Partition function of an Ising spin glass on the Heawood graph

Spins σ = ±1 on sites a to n have H = −ΣJσσ′ over 21 bonds.
J = 1: af, bc, bk, cd, fg, hi
J = −1: ab, an, dm, lm
J = 2: ef, ej, mn
J = −2: ch, de, gh, gl, ij, in, jk, kl
Bound ln Z at kT = 3.

Bounds are rounded outwards (lower ones down, upper ones up), and the gaps between them come from the printed numbers.

As a trial state, keep only the tree ab, bk, ch, de, ef, ej, gh, gl, ij, in, jk, kl, mn. Correlations multiply along it, with t₁ = tanh(1/3) = 0.3215 and t₂ = tanh(2/3) = 0.5828, so the other bonds' J⟨σσ⟩ are: af via bkje, t₁²t₂³; an via bkji, −t₁²t₂³; bc via klgh, t₁t₂⁴; cd via hglkje, t₂⁷; dm via ejin, t₂⁵; fg via ejkl, −t₂⁵; hi via glkj, −t₂⁵; lm via kjin, −t₂⁵. Gibbs–Bogoliubov adds (t₁t₂⁴ − 2t₂⁵ + t₂⁷)/T to 14 ln 2 + 2 ln cosh(1/3) + 11 ln cosh(2/3), so ln Z ≥ 12.070. Retuning the tree's correlations gives 12.078, with jk moving most, to −0.52.

If a random tree contains each bond with probability ρ, then H is the mean of tree models with couplings J/ρ, and convexity bounds ln Z from above. With the two trees
ab, bk, cd, ch, ef, ej, fg, gl, hi, ij, kl, lm, mn
af, an, bc, ch, de, dm, ej, gh, gl, ij, in, jk, kl
equally likely, ln Z ≤ 14 ln 2 + 10 ln cosh(2/3) + 3 ln cosh(4/3) ≤ 13.901. Weighting all spanning trees by Π|J| makes ρ = |J| times the effective resistance: it runs from about 0.49 on hi to about 0.72 on mn. The unrounded values give 13.764.

Any n sites can hold Σρ ≤ n − 1, and within that limit the best ρ evens out |J|/ρ. The densest part is the whole graph, with Σ|J| = 32 for 13 tree bonds. So ln Z ≤ 14 ln 2 + 13 ln cosh(32/39) ≤ 13.663, whatever the signs.

Splitting Z by the relative signs of some spins merges them into one, which feels the sum of their fields. Each line bounds one branch's ln Z with its own best ρ, after any constant ΣJσσ′/T among the merged spins.
d = f: field a + c + g − m; 13 ln 2 + 11 ln cosh(26/33) + ln cosh(2/3) ≤ 12.329
d = −f: field −a + c − 4e − g − m; 13 ln 2 + ln cosh(4/3) + 9 ln cosh(23/27) + 2 ln cosh(5/6) ≤ 13.278
d = f = h: field a − c − g + i − m; 12 ln 2 + 7 ln cosh(16/21) + 4 ln cosh(2/3) ≤ 11.009
d = f = −h: field a + 3c + 3g − i − m; 12 ln 2 + 2 ln cosh(1) + 8 ln cosh(5/6) + ln cosh(2/3) ≤ 11.899
d = −f = h: field −a − c − 4e − 3g + i − m; 12 ln 2 + ln cosh(4/3) + ln cosh(1) + 6 ln cosh(17/18) + 3 ln cosh(2/3) ≤ 12.435
d = −f = −h: field −a + 3c − 4e + g − i − m; 12 ln 2 + ln cosh(4/3) + ln cosh(1) + 7 ln cosh(6/7) + 2 ln cosh(5/6) ≤ 12.393
The table sums Z over these branches and those of further splits, giving each its own retuned tree for the lower bound. The spins are picked greedily for the upper bound, in an untimed search. Gaps are relative to ln Z − 14 ln 2, which by enumeration is 2.769.
spins merged | ln Z ≥ | ln Z ≤ | gap | time
df | 12.117 | 13.606 | 54% | 0.2 s
dfh | 12.157 | 13.459 | 47% | 0.2 s
dfhn | 12.242 | 13.163 | 33% | 0.4 s
dfhnj | 12.314 | 13.037 | 26% | 0.6 s
dfhnjl | 12.442 | 12.577 | 4.9% | 0.6 s
dfhnjlb | 12.473 | 12.474 | 0.036% | 0.2 s

Of 28 rings of 6 bonds, 18 are frustrated. Enumeration gives the levels −24 (×6), −22 (×14), −20 (×42), −18 (×84), … and ln Z = 12.473. Bethe's choice ρ = 1 gives 12.532, which the bounds already show to be too high. At other temperatures, without branching, ln Z is bounded as follows.
T | tree ≥ | exact | reweighted ≤
12 | 9.86 | 9.89 | 9.98
6 | 10.33 | 10.44 | 10.77
3/2 | 18.00 | 18.76 | 22.51
3/4 | 33.46 | 33.98 | 43.38